The saturation field of a spin-½ Heisenberg strip with two sites, one triangle and one square per cell

Each cell n ∈ ℤ has spins aₙ and bₙ of length ½ (ħ = 1), and

H = H₀ − h Sᶻ_total, with H₀ = Σₙ [−aₙ·bₙ − bₙ·aₙ₊₁ + 0.5 (aₙ·aₙ₊₁ + bₙ·bₙ₊₂)].

Bracket h_sat, the least h at which the polarized state is a ground state.

Bounds and percentage ranges are rounded outwards (lower ends down, upper ends up), but values after ≈ are rounded to the nearest. Excesses come from the printed numbers.

The polarized state has ⟨H₀⟩ = −2 × 1/4 + 2 × 0.5 × 1/4 = −0.25 per cell. A magnon (one spin lowered by a step) of momentum k costs an eigenvalue of h + T, where the Hermitian matrix T has

T_aa = 0.5 + 0.5 cos k, T_bb = 0.5 + 0.5 cos 2k, T_ab = −0.5 (1 + e^(−ik)).

With u = cos k, det(h + T) = h² + u²h + 0.5uh + 0.5h + 0.5u³ + 0.5u² − 0.5u − 0.5. This is h(h + 2) at k = 0 and h(h + 1) at k = π. Over all k, the largest root in h occurs at k ≈ 0.464π. Below it a magnon lowers the energy, so h_sat ≥ h₁ ≈ 0.50935.

For each spin let ν = ½ − Sᶻ and β = S⁺. Then, summing the quadratic form over sites, H = const + β†(h + T)β + V, with

V = Σₙ [−ν(aₙ)ν(bₙ) − ν(bₙ)ν(aₙ₊₁) + 0.5 [ν(aₙ)ν(aₙ₊₁) + ν(bₙ)ν(bₙ₊₂)]].

Magnons attract through ν(aₙ)ν(bₙ) and ν(bₙ)ν(aₙ₊₁), so h₁ might not suffice.

N magnons that change H₀ by E prove h_sat ≥ −E/N. Each row below limits the span from the first magnon to the last, in sites ordered a₁, b₁, a₂, …, which cramps the larger N.

N | greatest span | states | momentum | mean span | h_sat ≥ | above h₁?
2 | 48 | 96 | π | 5.3 | 0.5249 | yes
3 | 24 | 552 | 0.55π | 13.0 | 0.4997 | no
4 | 16 | 1120 | 0 | 11.0 | 0.4569 | no
5 | 12 | 990 | π | 9.3 | 0.3806 | no
6 | 12 | 1584 | 0 | 10.2 | 0.3548 | no

The two magnons favour b₁b₂ (21%), a₁b₁ (12%) and b₁a₂ (12%), with the rest spread over other configurations.

From above, H is the sum of the translates of

K = −(1/2) (a₂·b₂ + a₃·b₃ + b₁·a₂ + b₂·a₃) + (1/2) (a₂·a₃ + b₁·b₃) − h[(1/2) (aᶻ₂ + aᶻ₃) + (1/3) (bᶻ₁ + bᶻ₂ + bᶻ₃)],

whose polarized state lies below all its states with 1, 2, 3 and 4 magnons beyond h ≈ 1.0931, 0.749, 0.532 and 0.250 respectively (no larger number needs more than the highest of these), so h_sat ≤ 1.094. Longer runs of sites, and added terms that cancel between translates, give these upper bounds:

best cluster tried of each length | equal shares | best terms added | excess over 0.5249 | time
b₁…b₃ | 1.094 | 0.603 | 15% | 0.04 s
a₁…b₃ | 1.008 | 0.585 | 11% | 0.06 s
a₁…a₄ | 0.921 | 0.576 | 9.7% | 0.08 s
a₁…b₄ | 0.630 | 0.576 | 9.7% | 0.3 s
b₁…b₅ | 0.720 | 0.561 | 6.9% | 2 s

So 0.5249 ≤ h_sat ≤ 0.561, which exceeds h₁ by 3.0 to 10.2%. The lower bound comes from the row with N = 2 and greatest span 48, and the upper from the row b₁…b₅, by separate certificates that are not printed.

With coupling g on aₙ·aₙ₊₁ + bₙ·bₙ₊₂, and 2, 3 and 4 magnons kept within spans of only 32, 16 and 10 sites, which can understate or hide their binding:

g | h₁ | reached at | from 2 to 4 magnons | best upper bound on a₁…b₄
0.25 | 0.1338 | k ≈ 0.390π | no clear gain | 0.1632
0.75 | 0.9281 | k ≈ 0.485π | 0.9420 (N = 2) | 1.0001
1 | 1.3669 | k ≈ 0.492π | 1.3745 (N = 2) | 1.4355
1.5 | 2.2809 | k ≈ 0.498π | no clear gain | 2.4005
2 | 3.2248 | k ≈ 0.499π | no clear gain | 3.3849